Tsirelson's bound for a Bell operator with 4 + 4 observables

Hermitian operators Aᵢ on one system and Bⱼ on another all square to 1. Let E₀ be the least mean of H over all such operators and all states. Does the bound for numbers ±1 still hold?
  (a) H = A₁(B₁ + 2B₂ + B₃) + A₂(2B₁ + B₂ − 2B₃ + B₄) + A₃(B₁ + B₂ + 2B₃ + B₄) + A₄(2B₁ − 2B₃)
  (b) H = A₁(B₁ + B₂ + B₃) + A₂(B₁ + B₂ − B₃ + B₄) + A₃(B₁ + B₂ + B₃ + B₄) + A₄(B₁ − B₃)
  (c) H = A₁(3B₁ + 3B₂ + 3B₃) + A₂(2B₁ + B₂ − 3B₃ − 2B₄) + A₃(2B₁ − B₂ − 2B₃ − 2B₄) + A₄(B₁ − B₃)

Bounds are rounded outwards (lower ones down, upper ones up). Percentages come from the rounded numbers as printed.

(a) Write H = Σ AᵢCᵢ. With numbers ±1, the best A's give −Σ|Cᵢ|, and B₁ = 1 loses nothing. The signs of the B's give Σ|Cᵢ| = 11 for ++++, 7 for +++−, 13 for ++−+, 11 for ++−−, 3 for +−++, 3 for +−+−, 11 for +−−+, 11 for +−−−. So classically H ≥ −13.

For operators, with braces for anticommutators,
  C₁² = 6 + 2{B₁, B₂} + {B₁, B₃} + 2{B₂, B₃}
  C₂² = 10 + 2{B₁, B₂} − 4{B₁, B₃} + 2{B₁, B₄} − 2{B₂, B₃} + {B₂, B₄} − 2{B₃, B₄}
  C₃² = 7 + {B₁, B₂} + 2{B₁, B₃} + {B₁, B₄} + 2{B₂, B₃} + {B₂, B₄} + 2{B₃, B₄}
  C₄² = 8 − 4{B₁, B₃}
Weights are chosen roughly in proportion to 1/√⟨Cᵢ²⟩ at a numerical minimum of ⟨H⟩. The anticommutators cancel or fit into squares: W = 3C₁² + 2C₂² + 3C₃² + 3C₄² = 83 + 13{B₁, B₂} − 11{B₁, B₃} + 7{B₁, B₄} + 8{B₂, B₃} + 5{B₂, B₄} + 2{B₃, B₄} = 140 − [(1/6)(11B₁ − 8B₂ + 6B₃ − 2B₄)² + (1/66)(11B₁ + 10B₂ − 20B₄)² + (1/583)(53B₂ − 51B₄)² + (43/53)B₄²] ≤ 140. As ⟨AᵢCᵢ⟩² ≤ ⟨Cᵢ²⟩, Cauchy–Schwarz gives ⟨H⟩² ≤ (1/3 + 1/2 + 1/3 + 1/3)·140 = 210, and E₀ ≥ −√210 ≥ −14.4914.

In a singlet, spin components along unit vectors a and b have the mean product −a·b, so an Aᵢ along Cᵢ gives minus its length. With Pauli matrices Z and X, take B₁ = Z, B₂ = (4/5)Z + (3/5)X, B₃ = −(3/5)Z + (4/5)X, B₄ = (4/5)Z + (3/5)X. Then
  C₁ = 2Z + 2X, of length 2√2
  C₂ = (24/5)Z − (2/5)X, of length 2√145/5
  C₃ = (7/5)Z + (14/5)X, of length 7√5/5
  C₄ = (16/5)Z − (8/5)X, of length 8√5/5
and ⟨H⟩ ≤ −14.3532, which breaks the classical bound.

Hence −14.4914 ≤ E₀ ≤ −14.3532, a gap of 10% of the trial state's violation of the classical bound (14.3532 − 13 = 1.3532).

(b) The signs of the B's give Σ|Cᵢ| = 9 for ++++, 5 for +++−, 9 for ++−+, 5 for ++−−, 3 for +−++, 3 for +−+−, 5 for +−−+, 5 for +−−−. So classically H ≥ −9.

For operators,
  C₁² = 3 + {B₁, B₂} + {B₁, B₃} + {B₂, B₃}
  C₂² = 4 + {B₁, B₂} − {B₁, B₃} + {B₁, B₄} − {B₂, B₃} + {B₂, B₄} − {B₃, B₄}
  C₃² = 4 + {B₁, B₂} + {B₁, B₃} + {B₁, B₄} + {B₂, B₃} + {B₂, B₄} + {B₃, B₄}
  C₄² = 2 − {B₁, B₃}
Then W = 3C₁² + 2C₂² + 2C₃² + 5C₄² = 35 + 7{B₁, B₂} − 2{B₁, B₃} + 4{B₁, B₄} + 3{B₂, B₃} + 4{B₂, B₄} = 67 − [(2B₁ − 3B₂ + B₃)² + 2(−B₁ − B₂ + 2B₄)² + 3(B₁ − B₂)²] ≤ 67. So ⟨H⟩² ≤ (1/3 + 1/2 + 1/2 + 1/5)·67 = 1541/15, and E₀ ≥ −10.1358.

Take B₁ = Z, B₂ = Z, B₃ = X, B₄ = Z. Then
  C₁ = 2Z + X, of length √5
  C₂ = 3Z − X, of length √10
  C₃ = 3Z + X, of length √10
  C₄ = Z − X, of length √2
and ⟨H⟩ = −√2 − √5 − 2√10 ≤ −9.9748, which breaks the classical bound.

Hence −10.1358 ≤ E₀ ≤ −9.9748, a gap of 17% of the trial state's violation of the classical bound (9.9748 − 9 = 0.9748).

(c) The signs of the B's give Σ|Cᵢ| = 14 for ++++, 12 for +++−, 10 for ++−+, 18 for ++−−, 8 for +−++, 6 for +−+−, 10 for +−−+, 18 for +−−−. So classically H ≥ −18.

For operators,
  C₁² = 27 + 9{B₁, B₂} + 9{B₁, B₃} + 9{B₂, B₃}
  C₂² = 18 + 2{B₁, B₂} − 6{B₁, B₃} − 4{B₁, B₄} − 3{B₂, B₃} − 2{B₂, B₄} + 6{B₃, B₄}
  C₃² = 13 − 2{B₁, B₂} − 4{B₁, B₃} − 4{B₁, B₄} + 2{B₂, B₃} + 2{B₂, B₄} + 4{B₃, B₄}
  C₄² = 2 − {B₁, B₃}
Then W = C₁² + C₂² + C₃² + 3C₄² = 64 + 9{B₁, B₂} − 4{B₁, B₃} − 8{B₁, B₄} + 8{B₂, B₃} + 10{B₃, B₄} = 117 − [(1/8)(−9B₁ + 8B₂ − 8B₃)² + (1/7)(−5B₁ + 7B₃ − 10B₄)² + (1/35)(6B₁ + 5B₄)² + (11/40)B₁²] ≤ 117. So ⟨H⟩² ≤ (1 + 1 + 1 + 1/3)·117 = 390, and E₀ ≥ −√390 ≥ −19.7485.

Take B₁ = Z, B₂ = (3/5)Z + (4/5)X, B₃ = −(3/5)Z + (4/5)X, B₄ = −(4/5)Z + (3/5)X. Then
  C₁ = 3Z + (24/5)X, of length 3√89/5
  C₂ = 6Z − (14/5)X, of length 2√274/5
  C₃ = (21/5)Z − (18/5)X, of length 3√85/5
  C₄ = (8/5)Z − (4/5)X, of length 4√5/5
and ⟨H⟩ ≤ −19.6021, which breaks the classical bound.

Hence −19.7485 ≤ E₀ ≤ −19.6021, a gap of 9.1% of the trial state's violation of the classical bound (19.6021 − 18 = 1.6021).